Ising model on the simple cubic lattice, with J₁ and J₅

The infinite simple cubic lattice consists of the integer points (x, y, z), with metric R² = x² + y² + z². Each site has a spin σ = ±1, and H = Σ J σᵢσⱼ, counting each pair once, with couplings labelled by symmetry class.

class | R² | example | pairs per site
1 | 1 | (0,0,0) to (1,0,0) | 3
5 | 5 | (0,0,0) to (2,1,0) | 12

Bound the ground-state energy per site, E₀, for (J₁, J₅) = (−2, 1), (−5, 1), (5, −1) and (3, −1).

With spatial averages C = ⟨σᵢσⱼ⟩, the energy per site is E = 3J₁C₁ + 12J₅C₅. An inequality that holds in every state of a small cluster can be averaged over all the cluster's symmetry images. That makes it a linear constraint on these moments in any configuration, periodic or not. Below, a, b, c, … are the values on a cluster's sites, in order, and brackets give the classes of their pairs. Each step adds a constraint that the last optimum violates, and minimizes E again. The steps were picked from a wider search, with the final certificate known.

For (−2, 1), E = −6C₁ + 12C₅. Term by term, E ≥ −18 at the moments (C₁, C₅) = (1, −1).
On the 4-site cluster a (0,1,0), b (0,0,0), c (1,2,0), d (2,0,0) [ab in class 1; bc, cd, da in 5], one of a = b, b ≠ c, c ≠ d, d ≠ a must fail. Their failure rates obey (1 − C₁)/2 + 3(1 + C₅)/2 ≥ 1, or L₁ = 2 − C₁ + 3C₅ ≥ 0. It was −2 at the last optimum; now linear programming gives E ≥ −10 at (1, −1/3).
On the 4-site cluster a (−1,−1,0), b (0,0,0), c (1,0,0), d (0,1,0) [bc, bd in 1; ab, cd in a further class 2, with R² = 2; ac, ad in 5], ⟨(a−b+c+d)²⟩ = 4 − 4C₁ + 4C₅, so L₂ = 1 − C₁ + C₅ ≥ 0. It was −1/3; now E ≥ −9 at (1/2, −1/2).
On a (0,0,−1), b (0,−1,0), c (0,0,0), d (1,0,0), e (2,0,0), f (0,1,0), g (0,0,1) [ac, bc, cd, cf, cg, de in 1; ab, ad, af, bd, bg, df, dg, fg in 2; ag, bf, ce in a further class 4, with R² = 4; ae, be, ef, eg in 5], ⟨(a+b−c−d+2e+f+g)²⟩ = 10 − 10C₁ + 16C₅, so L₃ = 5 − 5C₁ + 8C₅ ≥ 0. It was −3/2; now E ≥ −54/7 at (−1/7, −5/7).
On a (0,0,−1), b (1,−1,0), c (1,0,0), d (2,0,0), e (0,1,0), f (1,1,0), g (0,0,1) [bc, cd, cf, ef in 1; ac, ae, bd, ce, cg, df, eg in 2; ab, af, bg, fg in a further class 3, with R² = 3; ag, bf in 4; ad, be, de, dg in 5], ⟨(a+b−c+2d+2e−f+g)²⟩ = 13 − 8C₁ + 20C₅ ≥ 1, as the sum is odd, so L₄ = 3 − 2C₁ + 5C₅ ≥ 0. It was −2/7; now E ≥ −22/3 at (1/9, −5/9).
On a (0,0,−2), b (0,0,−1), c (0,−2,0), d (0,−1,0), e (−2,0,0), f (−1,0,0), g (0,0,0), k (1,0,0), l (2,0,0), m (0,1,0), o (0,2,0), p (0,0,1), r (0,0,2), add these lines, whose means follow the arrows:
  −(ab + bg + cd + dg + ef + fg + gk + gm + gp + kl + mo + pr) → −12C₁
  ad + af + ak + am + bc + be + bl + bo + cf + ck + cp + de + dl + dr + em + ep + fo + fr + ko + kr + lm + lp + mr + op → 24C₅
  2(bp + dm + fk) − (ag + cg + eg + gl + go + gr) → 0, in class 4
Over 2¹³ states the least sum is −12, so L₅ = 1 − C₁ + 2C₅ ≥ 0. It was −2/9; now E ≥ −6 at (1, 0).
The certificate is E + 6 = 6L₅, in which no term is negative. From above, a search of periodic cells suggests σ = −1 only where x + y + z ≡ 0 mod 2 (2-site cell, rock-salt order). Per cell 6 of 6 and 24 of 24 pairs are antiparallel, and the moments are (−1, −1), so E₀ = −6.
Relative to the ordering energy (a uniformly random configuration’s energy minus this one’s), 6, the gap went 200%, 67%, 50%, 29%, 22%, 0, and dropping one constraint reopens it to 22% (L₅). The simpler choice of σ = +1 everywhere has moments (1, 1), so the certificate's nonzero term is L₅ = 2, and it lies 6·2 = 12 above the lower bound.

For (−5, 1), E = −15C₁ + 12C₅. With L₁ to L₅, E ≥ −15 at (1, 0).
On the parallelogram a (1,1,0), b (0,1,0), c (0,0,0), d (−1,0,0) [ab, bc, cd in 1; da in 5], one of a = b, b = c, c = d, d ≠ a must fail. Their failure rates obey 3(1 − C₁)/2 + (1 + C₅)/2 ≥ 1, or L₆ = 2 − 3C₁ + C₅ ≥ 0. It was −1; now E ≥ −57/5 at (3/5, −1/5).
On a cluster of 14 sites, optimized weights (not listed), checked on all 2¹⁴ states, give L₇ = 114 − 171C₁ + 149C₅ ≥ 0. It was −92/5; now E ≥ −10 at (2/3, 0).
The certificate is E + 10 = (61/92)L₆ + (7/92)L₇. Take σ = −1 only where z ≡ 0, 1 mod 4 (4-site cell). Per cell 2 of 12 and 24 of 48 pairs are antiparallel, which matches the optimum, so E₀ = −10.
Relative to the ordering energy, 10, the gap went 50%, 14%, 0, and dropping one constraint reopens it to 4.1% (L₆) or 14% (L₇). As C₁ = 2/3 − (149/276)L₆ + (1/276)L₇, any configuration within ε of E₀ has 2/3 − (149/183)ε ≤ C₁ ≤ 2/3 + (1/21)ε.

For (5, −1), E = 15C₁ − 12C₅. With L₁ to L₇, E ≥ −27 at (−1, 1).
On the sites of L₂, ⟨(b+c+d−a)²⟩ = 4 + 4C₁ − 4C₅, so L₈ = 1 + C₁ − C₅ ≥ 0. It was −1; now E ≥ −15 at (−1, 0).
On the parallelogram a (1,1,0), b (−1,0,0), c (0,0,0), d (0,1,0) [bc, cd, da in 1; ab in 5], one of a = b, b ≠ c, c ≠ d, d ≠ a must fail. Their failure rates obey (1 − C₅)/2 + 3(1 + C₁)/2 ≥ 1, or L₉ = 2 + 3C₁ − C₅ ≥ 0. It was −1; now E ≥ −27/2 at (−1/2, 1/2).
On the sites of L₃, ⟨(a+b+c−d−2e+f+g)²⟩ = 10 + 10C₁ − 16C₅, so L₁₀ = 5 + 5C₁ − 8C₅ ≥ 0. It was −3/2; now E ≥ −225/19 at (−11/19, 5/19).
On the sites of L₃, ⟨(a+b+2c−d−e+f+g)²⟩ = 10 + 14C₁ − 8C₅, so L₁₁ = 5 + 7C₁ − 4C₅ ≥ 0. It was −2/19; now E ≥ −35/3 at (−5/9, 5/18).
On a cluster of 14 sites, optimized weights (not listed), checked on all 2¹⁴ states, give L₁₂ = 114 + 171C₁ − 149C₅ ≥ 0. It was −403/18; now E ≥ −10 at (−2/3, 0).
The certificate is E + 10 = (61/92)L₉ + (7/92)L₁₂. Take σ = −1 only where 2x + 2y + z ≡ 0, 1 mod 4 (4-site cell). Per cell 10 of 12 and 24 of 48 pairs are antiparallel, which matches the optimum, so E₀ = −10.
Relative to the ordering energy, 10, the gap went 170%, 50%, 35%, 18%, 17%, 0, and dropping one constraint reopens it to 1.7% (L₉) or 17% (L₁₂). The simpler choice of σ = −1 only where x + y − z ≡ 0 mod 3 (3-site cell) has moments (−1/3, 1/3), so the certificate's nonzero terms are L₉ = 2/3 and L₁₂ = 22/3, and it lies (61/92)·(2/3) + (7/92)·(22/3) = 1 above the lower bound.

For (3, −1), E = 9C₁ − 12C₅. With L₁ to L₁₂, E ≥ −4923/623 at (−167/623, 285/623).
On the sites of L₅, add:
  ab + bg + cd + dg + ef + fg + gk + gm + gp + kl + mo + pr → 12C₁
  −(ad + af + ak + am + bc + be + bl + bo + cf + ck + cp + de + dl + dr + em + ep + fo + fr + ko + kr + lm + lp + mr + op) → −24C₅
  2(bp + dm + fk) − (ag + cg + eg + gl + go + gr) → 0, in class 4
Over 2¹³ states the least sum is −12, so L₁₃ = 1 + C₁ − 2C₅ ≥ 0. It was −114/623; now E ≥ −1395/193 at (−79/193, 57/193).
On a cluster of 14 sites, optimized weights (not listed), checked on all 2¹⁴ states, give L₁₄ = 18 + 25C₁ − 27C₅ ≥ 0. It was −40/193; now E ≥ −165/23 at (−9/23, 7/23).
The certificate is E + 165/23 = (57/23)L₁₃ + (6/23)L₁₄. Take σ = −1 only where x + y − z ≡ 0 mod 3 (3-site cell). Per cell 6 of 9 and 12 of 36 pairs are antiparallel, and the moments are (−1/3, 1/3), so −165/23 ≤ E₀ ≤ −7. The gap, (6/23)·(2/3) = 4/23, comes from L₁₄ = 2/3. The search did not close it.
Relative to the ordering energy, 7, the gap went 13%, 3.3%, 2.5%, and dropping one constraint widens it to 10% (L₁₃) or 3.3% (L₁₄). The simpler choice of σ = +1 everywhere has moments (1, 1), so the certificate's nonzero term is L₁₄ = 16, and it lies (6/23)·16 = 96/23 above the lower bound.

The searches whose results were kept took 2 s.